Pairing of 32 active neutrons in the orbits above ²⁰⁸Pb: quasi-spin bounds

Above a frozen core, the model keeps four levels (g9/2, i11/2, j15/2, d5/2) at ε = 0, 0.8, 1.4, 1.6 MeV, with room for Ω = 5, 6, 8, 3 time-reversed pairs. All 32 neutrons are paired (seniority 0). With p_j pairs in level j, and S₊ = Σ S_j₊ creating a pair in any state,
H = 1.6 p₂ + 2.8 p₃ + 3.2 p₄ − G S₊S₋, G = 0.2 MeV.
Bound the lowest energy E in this sector.

Bounds are rounded outwards (lower ones down, upper ones up), and the terms that go into them to the safe side. Gaps come from the printed numbers, unless stated otherwise.

The levels are quasi-spins 5/2, 3, 4, 3/2, with S_j₊S_j₋ = p_j(Ω_j − p_j + 1). The Fermi sea p = (5, 6, 5, 0) gives E ≤ 23.6 − 0.2·(5·1 + 6·1 + 5·4) = 17.4. The total quasi-spin is ≤ 11, so its Casimir gives S₊S₋ ≤ 16·7 = 112 and E ≥ 23.6 − 0.2·112 = 1.2. The state φ that attains 112 fills each level to 8/11, and has energy (8/11)·41.6 − 22.4 ≤ 7.86.

Pair vibrations (RPA). Close the lowest two levels, with eleven pairs and energy 9.6. Let b = S_j₋/√Ω_j above and S_j₊/√Ω_j below. Then b†b is at most the number of excitations and [b, b†] ≤ 1, so Bogoliubov's sum of squares for true bosons, if stable, still bounds H from below. Give the bosons the coupling 0.025, and bound the other 0.175 of G by the Casimir. The modes solve
5/z + 6/(z − 1.6) + 8/(2.8 − z) + 3/(3.2 − z) = 1/0.025.
At z = 2.504 the left side is at most 2.00 + 6.64 + 27.03 + 4.32 < 1/0.025, so this chemical potential is stable, and the roots below that are ≤ 0.125 and 1.824. Their shifts from the closed levels give the zero-point energy, and the five extra pairs count at the chemical potential, so E ≥ 9.6 + 5·2.504 − (0.125 − 0) − (1.824 − 1.6) − 0.175·112 ≥ 2.17.

Cauchy–Schwarz. Here the hole ordering S₊S₋ = S₋S₊ + 10 does better. With weights w = 0.21, 0.25, 0.38, 0.16 of sum 1, S₋S₊ ≤ Σ S_j₋S_j₊/w_j, so H ≥ Σ f_j(p_j) − 2 with convex f_j:
f₁ = −(0.2/0.21)(p + 1)(5 − p), increments −2.86, −0.95, 0.95, 2.86, 4.76
f₂ = 1.6 p − (0.2/0.25)(p + 1)(6 − p), increments −1.60, 0, 1.60, 3.20, 4.80, 6.40
f₃ = 2.8 p − (0.2/0.38)(p + 1)(8 − p), increments −0.36, 0.69, 1.75, 2.80, 3.85, 4.91, 5.96, 7.01
f₄ = 3.2 p − (0.2/0.16)(p + 1)(3 − p), increments 1.95, 4.45, 6.95
The 16 smallest increments end at 4.76 (next: 4.80) and give p = (5, 4, 5, 2), so E ≥ 0 − 1.6 + 4.526 + 2.65 − 2 ≥ 3.57.

Two-level pieces. Write H as a sum of three pieces, each with one step of the spectrum and a share of G, so that E is at least the sum of their minima. With q pairs above level k, a piece is tridiagonal in q, for two quasi-spins that Perron–Frobenius makes maximal.
k | piece | quasi-spins | q | lowest ≥
1 | 1.6 q − 0.078 S₊S₋ | 5/2, 17/2 | 11 to 16 | 10.156
2 | 1.2 q − 0.096 S₊S₋ | 11/2, 11/2 | 5 to 11 | −1.916
3 | 0.4 q − 0.026 S₊S₋ | 19/2, 3/2 | 0 to 3 | −2.223
Piece 1 has diagonal (11.204, 12.96, 15.028, 17.408, 20.1, 23.104) and off-diagonal −0.078·(√360, √520, √504, √360, √160). Shifted by −10.156, its pivots are 1.05, 0.714, 0.442, 0.308, 2.82, 13 > 0.
Piece 2 has diagonal (1.584, 1.824, 2.448, 3.456, 4.848, 6.624, 8.784) and off-diagonal −0.096·(√396, √700, √864, √864, √700, √396). Shifted by 1.916, its pivots are 3.50, 2.70, 1.97, 1.33, 0.798, 0.456, 2.7 > 0.
Piece 3 has diagonal (−1.664, −1.628, −1.488, −1.244) and off-diagonal −0.026·(√192, √300, √252). Shifted by 2.223, its pivots are 0.559, 0.363, 0.176, 0.011 > 0.
Summing all three, E ≥ 6.01.

Barta. No off-diagonal element of H is positive, so E is at least the least local energy Hψ/ψ of any ψ > 0. With the amplitude Π x_j^p_j on each placement of the 16 pairs, Hψ/ψ = Σ 2ε_j p_j − G[16 + (Σ p_j/x_j)(Σ (Ω_j − p_j) x_j)]. For x = 1, 0.754, 0.571, 0.511, the five lowest of the 73 fillings p and the highest are
(5, 0, 8, 3): 32 − 0.2·(16 + 24.8814·4.524) ≥ 6.287
(0, 5, 8, 3): 40 − 0.2·(16 + 26.5127·5.754) ≥ 6.289
(5, 6, 2, 3): 24.8 − 0.2·(16 + 22.3311·3.426) ≥ 6.298
(5, 6, 5, 0): 23.6 − 0.2·(16 + 21.7142·3.246) ≥ 6.303
(5, 6, 3, 2): 24.4 − 0.2·(16 + 22.1254·3.366) ≥ 6.305
(2, 6, 8, 0): 32 − 0.2·(16 + 23.9681·4.533) ≥ 7.070
So E ≥ 6.287.

The projected BCS state (S₁₊ + 0.73 S₂₊ + 0.55 S₃₊ + 0.5 S₄₊)¹⁶|0⟩/16! has a squared norm of about 0.385, the t¹⁶ coefficient of (1 + t)⁵ (1 + 0.5329 t)⁶ (1 + 0.3025 t)⁸ (1 + 0.25 t)³. It has ⟨p⟩ ≈ 4.33, 4.64, 5.22, 1.81 and, from unrounded values, Σ 2ε_j⟨p_j⟩ ≤ 27.8259 and ⟨S₊S₋⟩ ≥ 106.31734, so E ≤ 27.8259 − 0.2·106.31734 ≤ 6.5625. Barta's least and greatest local energies Hψ/ψ for a converged ψ > 0 (73 components, 10 ms) give 6.5618 ≤ E ≤ 6.5619, with ⟨p⟩ ≈ 4.34, 4.64, 5.22, 1.81. That upper bound is a gain of 10.8381 MeV on the sea, of which this projected state misses 0.0055%.

The column G = 0.2 gives the gap from each lower bound above to 6.5619, as a share of that gain. The other two use their own gains, and retuned, unrounded bounds.
method | G = 0.05 | G = 0.2 | G = 0.8 | time
Casimir | 293% | 49% | 11% | <1 ms
bosons | 185% | 41% | 9.1% | 70 ms
Cauchy–Schwarz | 48% | 28% | 23% | 30 ms
two-level pieces | 63% | 5.1% | 0.27% | 30 ms
Barta | 25% | 2.5% | 0.16% | 30 ms